Three spinless fermions on a ring with two barriers

Three spinless fermions (ħ = m = 1) move in the continuum on a ring of circumference 8, with −4 ≤ x ≤ 4, in the potential v(x) = 0.5χ[−2.5, −1.5] + 0.5χ[1.75, 2.25], where χ is 1 on its interval and 0 elsewhere. They have the Gaussian repulsion w(r) = 0.5 exp(−4r²) along the chord r = (8/π)|sin(πΔx/8)|. E is the lowest level without flux. What does a flux Φ of half a quantum do?

Bounds, including those on one-particle levels, are rounded outwards (lower ones down, upper ones up). Tabulated gaps come from the printed numbers.

The lowest one-particle levels are:
Φ | orbital | free wavenumber | energy to first order in v | certified at least
0 | 1 | 0 | 0 + 0.09375 | 0.07705
0 | 2, 3 | ±(1/4)π | 0.30843 + 0.09375 ± 0.08672 | 0.31499, 0.47749
0 | 4, 5 | ±(1/2)π | 1.23370 + 0.09375 ± 0.06792 | 1.25813, 1.40219
½ | 1, 2 | ±(1/8)π | 0.07711 + 0.09375 ± 0.02986 | 0.13225, 0.17304
½ | 3, 4 | ±(3/8)π | 0.69396 + 0.09375 ± 0.01954 | 0.76798, 0.81363
Dropping w gives E ≥ 0.07705 + 0.31499 + 0.47749 = 0.86953.

A preliminary trial state gives E ≤ 0.89. Bazley's inequality w ≥ P[P(w + c)⁻¹P]⁻¹P − c holds for any projection P and shift c > 0. If P keeps the orbital products with energy under the cutoff 0.89 + 3c, all others stay at or above 0.89, and a finite matrix gives the bound. Projected singly, the pairs in the orbitals (1,2,3), even or odd under exchange, would trade means for harmonic means:
pair | number | ⟨w⟩ | 1/⟨1/(w + 0.3)⟩ − 0.3
(1,2) odd | 1 | 0.0617 − 0.0601 ≈ 0.0016 | 0.0011
(1,3) odd | 1 | 0.0506 − 0.0474 ≈ 0.0032 | 0.0021
(2,3) odd | 1 | 0.035 − 0.027 ≈ 0.008 | 0.006
First order is about 0.86953 + 0.0016 + 0.0032 + 0.008 ≈ 0.882. The cutoff 1.79 keeps two states and gives 0.878. The best trial state's main configurations in the first eight orbitals have these uncertified weights.
orbitals | energy | in that matrix's lowest state | in the best trial state
(1,2,3) | 0.07705 + 0.31499 + 0.47749 = 0.86953 | 1.0000 | 0.9999
all others | – | under 0.0005 | 0.0001

Rayleigh–Ritz gives upper bounds, and gaps are relative to w's effect, 0.0126.
c | cutoff | states | lower | upper | gap | time
0.3 | 1.79 | 2 | 0.8784 | 0.8826 | 33% | 40 ms
0.7 | 2.99 | 9 | 0.8803 | 0.8824 | 17% | 40 ms
1.5 | 5.39 | 28 | 0.88134 | 0.88235 | 8.0% | 40 ms
3 | 9.89 | 93 | 0.88187 | 0.88226 | 3.1% | 60 ms
7 | 21.89 | 341 | 0.882127 | 0.882189 | 0.49% | 0.13 s
15 | 45.89 | 1092 | 0.882163 | 0.882176 | 0.10% | 1.1 s
So 0.882163 ≤ E ≤ 0.882176. Even without w, the enclosures of the orbital energies would leave a gap of 1.1×10⁻⁵. The trial state has ⟨Σw⟩ ≈ 0.0123 and largest natural occupations 1.000, 1.000, 1.000, under 0.001.

The same method encloses the other state.
state | bound without w | main orbitals and weight | lower | upper | minus E
lowest level at Φ = ½ | 1.07327 | (1,2,3), over 99% | 1.085857 | 1.085870 | [0.203681, 0.203707]
The flux raises the ground state by between 0.203681 and 0.203707.

Other repulsions give:
w | ground state at Φ = 0 | at Φ = ½ | shift
0.05 exp(−4r²) | [0.87083, 0.87086] | [1.07456, 1.07458] | [0.20370, 0.20375]
0.125 exp(−4r²) | [0.87276, 0.87278] | [1.07648, 1.07650] | [0.20370, 0.20374]
0.25 exp(−4r²) | [0.87593, 0.87595] | [1.07964, 1.07967] | [0.20369, 0.20374]
0.75 exp(−4r²) | [0.88822, 0.88825] | [1.09189, 1.09193] | [0.20364, 0.20371]